An interlayer exciton in a magnetic field

The carriers' planes are d = 5 apart, so v = 1/√(r² + 25). In excitonic units the relative motion in the continuum plane has H = −½∇² + V, with V = −v + 0.0003125r² for equal masses and zero pseudomomentum in a field B = 0.05. Enclose E, the lowest level with angular momentum m = 3.

Bounds are rounded outwards (lower ones down, upper ones up), and coefficients so as to lower each tangent and raise the parabola. Gaps and percentages come from the printed numbers.

On radial functions, with measure r dr, H = −½(d²/dr² + (1/r)d/dr) + 4.5/r² + V. Near 0, v ≈ 0.2 − 0.004r², and far out v ≈ 1/r − 12.5/r³. Since V ≥ −1/r, the Coulomb level with no nodes, n = 7/2, gives E ≥ −1²/(2·3.5²) = −2/49. V is convex in 1/r, so it lies above its tangent at r = 9.5, 0.0644 − 1.229/r. Hence E ≥ 0.0644 − 1.229²/(2·3.5²) ≥ 0.0027. V is concave in r², so it lies below the parabola −0.1252 + 0.0006703r² that touches at r = 10. Its frequency is ω = √0.0013406, so E ≤ −0.1252 + 4ω ≤ 0.0213.

The positive function ψ = r³ (r + 43)^(68.8) exp(−1.662r) has
  Hψ/ψ = V − 1.381122 + 0.217/r + 119.9456/(r + 43) − 2332.32/(r + 43)².
Interval arithmetic shows that this exceeds 0.0145 everywhere, so by Barta's theorem E does too.
Some values, each from the unrounded v:
r | r·v | V | tangent | parabola | Hψ/ψ
0.3 | 0.0599 | −0.200 | −4.03 | −0.125 | 0.669
1 | 0.196 | −0.196 | −1.16 | −0.125 | 0.161
3 | 0.514 | −0.169 | −0.345 | −0.119 | 0.0278
5 | 0.707 | −0.134 | −0.181 | −0.108 | 0.0152
8 | 0.848 | −0.0860 | −0.0892 | −0.0823 | 0.0152
10 | 0.894 | −0.0582 | −0.0585 | −0.0582 | 0.0152
20 | 0.970 | 0.0765 | 0.00295 | 0.143 | 0.0225
30 | 0.986 | 0.248 | 0.0234 | 0.478 | 0.0799
50 | 0.995 | 0.761 | 0.0398 | 1.55 | 0.405

Temple's E ≥ ⟨H⟩ − variance/(ρ − ⟨H⟩) needs a floor ρ under all but one level of m = 3. The tangent at r = 12, with n = 9/2, gives 0.1236 − 1.867²/(2·4.5²) ≥ 0.0375. Counting nodes in a staircase below V gives ρ = 0.0716. The trial φ = r³ (1 + 0.45r)exp(−0.45r) has Hφ = r³ (0.81 − 0.0455625r)exp(−0.45r) + Vφ, so ⟨H⟩ ≈ 0.06750 − 0.08984 + 0.03961 = 0.01727, the first term being kinetic, with variance 2.71e-4. Subtracting 2.71e-4/0.0543 gives E ≥ 0.0122.

Lehmann's and Ritz's bounds from r³ (1 + αr)exp(−αr), with a geometric sequence of α chosen afresh in each row. The moments (uncertified) are Ritz's, and the variance is that of the mixture with the highest Temple bound. Gaps are relative to the last ⟨v⟩.
functions | first α | ratio | ⟨r⟩ | ⟨v⟩ | variance | lower | upper | gap/⟨v⟩ | seconds, given the α
1 | 0.45 | – | 10.7 | 0.0898 | 2.7e-4 | 0.0122 | 0.0173 | 0.056 | 0.004
2 | 0.54 | 1.2 | 10.3 | 0.0916 | 8.3e-5 | 0.0143 | 0.0156 | 0.014 | 0.005
3 | 0.39 | 1.2 | 10.4 | 0.0907 | 3.4e-5 | 0.01490 | 0.01533 | 0.0047 | 0.006
5 | 0.4 | 1.3 | 10.3 | 0.0909 | 6.9e-6 | 0.015098 | 0.015197 | 0.0011 | 0.008
8 | 0.3 | 1.2 | 10.3 | 0.0910 | 4.6e-7 | 0.0151662 | 0.0151700 | 4.2e-5 | 0.02
12 | 0.4 | 1.2 | 10.3 | 0.0910 | 1.1e-7 | 0.0151684 | 0.0151696 | 1.3e-5 | 0.02
17 | 0.1 | 1.2 | 10.3 | 0.0910 | 4.7e-9 | 0.015169300 | 0.015169374 | 8.1e-7 | 0.02

So 0.015169300 ≤ E ≤ 0.015169374. Half of the variance comes from r < 11 with one function, and from r < 30 with 17. Relative to ⟨v⟩, the earlier lower bounds fall short of the best upper one by 62% (Coulomb), 14% (tangent) and 0.74% (Barta).

Varying d:
d | tangent | parabola | lower | upper
1.75 | −0.0084 | 0.0129 | 0.001563 | 0.001566
3.5 | −0.0031 | 0.0168 | 0.008575 | 0.008582
5 | 0.0027 | 0.0213 | 0.015169 | 0.015170
7 | 0.0104 | 0.0274 | 0.023503 | 0.023506
14 | 0.03215 | 0.04634 | 0.045465 | 0.045467